Local energies of the spin-½ XXZ bond-alternating chain with a field along z

Each cell n ∈ ℤ has spins aₙ and bₙ of length ½ (ħ = 1), and

H = Σₙ [aˣₙbˣₙ + aʸₙbʸₙ + 3 aᶻₙbᶻₙ − 1.5 (bˣₙaˣₙ₊₁ + bʸₙaʸₙ₊₁) − 4.5 bᶻₙaᶻₙ₊₁ − 0.25 (aᶻₙ + bᶻₙ)].

Bound the ground-state energy per cell, e, by Barta's inequality with Jastrow functions.

Bounds are rounded outwards (lower ones down, upper ones and ⟨H⟩ up). Gaps come from the printed bounds.

Turning a₁, b₂, a₃, b₄, … by π about z leaves no positive off-diagonal element. The ground state is then nonnegative, so for any ψ > 0, e is an average of the local energy Hψ/ψ per cell over configurations, and at least its minimum. A pattern lists the sites in the order a₁, b₁, a₂, … and repeats.

For ψ = 1 the local energy is −0.625 on ↑↑, −0.875 on ↑↓, −0.125 on ↓↓, −0.75 on ↑↑↑↓, −2.375 on ↑↓↓↑, −43/24 on ↑↑↑↓↓↑ and −1.875 on ↑↓↑↓↓↑, and a search of all patterns finds nothing lower than −2.375.

For ψ = Πₙ u^(2 aᶻₙbᶻₙ) v^(2 bᶻₙaᶻₙ₊₁), lowering aᶻₙ and raising bᶻₙ multiplies ψ by v^(−2bᶻₙ₋₁ + 2aᶻₙ₊₁); lowering bᶻₙ and raising aᶻₙ₊₁, by u^(−2aᶻₙ + 2bᶻₙ₊₁) (with the values before the move).

pattern | local energy | at u = 1/2, v = 2
↑↑ | −0.625 | −0.6250
↑↓ | 0.375 − 0.5v² − 0.75u² | −1.8125
↓↓ | −0.125 | −0.1250
↑↑↑↓ | −0.75 | −0.7500
↑↑↓↓ | 1.875 − 0.75u⁻² | −1.1250
↑↓↓↑ | −1.875 − 0.5v⁻² | −2.0000
↑↓↑↓↓↑ | −35/24 − (1/6)v⁻² − 0.25u² | −1.5625

Each piece of the local energy depends on at most four consecutive spins, so a configuration is a path through overlapping words, and the lowest is a cycle. The table shows a few, including the lowest from a search of them all, the pattern ↑↓↓↑, so e ≥ −2.

For ψ = Πₙ u^(2 aᶻₙbᶻₙ) v^(2 (aᶻₙaᶻₙ₊₁ + bᶻₙbᶻₙ₊₁)) w^(2 bᶻₙaᶻₙ₊₁) t^(2 bᶻₙaᶻₙ₊₂), lowering aᶻₙ and raising bᶻₙ multiplies ψ by v^(−2aᶻₙ₋₁ + 2bᶻₙ₋₁ − 2aᶻₙ₊₁ + 2bᶻₙ₊₁) w^(−2bᶻₙ₋₁ + 2aᶻₙ₊₁) t^(−2bᶻₙ₋₂ + 2aᶻₙ₊₂); lowering bᶻₙ and raising aᶻₙ₊₁, by u^(−2aᶻₙ + 2bᶻₙ₊₁) v^(−2bᶻₙ₋₁ + 2aᶻₙ − 2bᶻₙ₊₁ + 2aᶻₙ₊₂) t^(2bᶻₙ₋₁ − 2aᶻₙ₊₂).

pattern | local energy | at u = 3/8, v = 5/6, w = 8/5, t = 8/9
↑↑ | −0.625 | −0.6250
↑↓ | 0.375 − 0.5v⁻⁴w²t² − 0.75u²v⁻⁴t² | −1.8950
↓↓ | −0.125 | −0.1250
↑↑↑↓ | −0.5 − 0.25t² | −0.6975
↑↑↓↓ | 1.875 − 0.75u⁻²v⁴t⁻² | −1.3802
↑↓↓↑ | −1.875 − 0.5v⁴w⁻²t² | −1.94942
↑↑↑↑↓↓ | 25/24 − 0.5u⁻²v² | −1.4275
↑↑↑↓↓↓ | −0.125 − 0.25u⁻²t² − (1/6)w⁻²t² | −1.5811

With words of eight spins, the search finds no cycle below the pattern ↑↓↓↑, so e ≥ −1.9495.

A matrix-product state of bond dimension 16 gives e ≤ −1.9333. Each row below optimizes one factor for every product of z components of its type, but for the conserved total, whose factor affects only ⟨H⟩ and is tuned for that. Distances count places in the order above. The factors printed above were simplified, so a row of the same type can do better. A gap is the distance to −1.9333 as a fraction of |e| ≈ 1.9333.

products | factors | e ≥ | gap | some lowest patterns | ⟨H⟩ in ψ | time without ⟨H⟩
one site | 1 | −2.375 | 23% | ↑↓↓↑ | −0.687 | 0.01 s
pairs, distance ≤ 1 | 3 | −1.988 | 2.8% | ↑↓, ↓↑, ↑↑↓↓ | −1.547 | 0.02 s
pairs, distance ≤ 2 | 5 | −1.988 | 2.8% | ↑↓, ↓↑, ↑↑↓↓ | −1.529 | 0.01 s
pairs, distance ≤ 3 | 7 | −1.948 | 0.76% | ↑↓, ↓↑, ↑↑↓↓ | −1.735 | 0.03 s
pairs, distance ≤ 4 | 9 | −1.947 | 0.71% | ↑↓, ↓↑, ↑↑↓↓ | −1.734 | 0.09 s
pairs, distance ≤ 5 | 11 | −1.9417 | 0.43% | ↑↑↓↓, ↑↓↓↑, ↑↑↑↑↓↓↓↓ | −1.704 | 0.2 s
pairs, distance ≤ 6 | 13 | −1.9417 | 0.43% | ↑↑↓↓, ↑↓↓↑, ↑↑↑↑↓↓↓↓ | not computed | 0.5 s
degree ≤ 4, distance ≤ 2 | 7 | −1.988 | 2.8% | ↑↓, ↓↑, ↑↑↓↓ | −1.529 | 0.03 s
degree ≤ 4, distance ≤ 3 | 15 | −1.946 | 0.66% | ↑↓↓↑, ↑↑↑↓↓↓, ↑↑↓↑↓↓ | −1.816 | 0.2 s

So local energies and that state give −1.9417 ≤ e ≤ −1.9333. The lower bound comes from the optimized factors of the row “pairs, distance ≤ 5”, by a separate certificate that is not printed. For comparison, locally translation-invariant density matrices on eight spins give e ≥ −1.9369 (0.3 s), a gap of 0.0036, which is 2.3 times narrower than the 0.0084 of local energies. Altogether, with those density matrices, −1.9369 ≤ e ≤ −1.9333.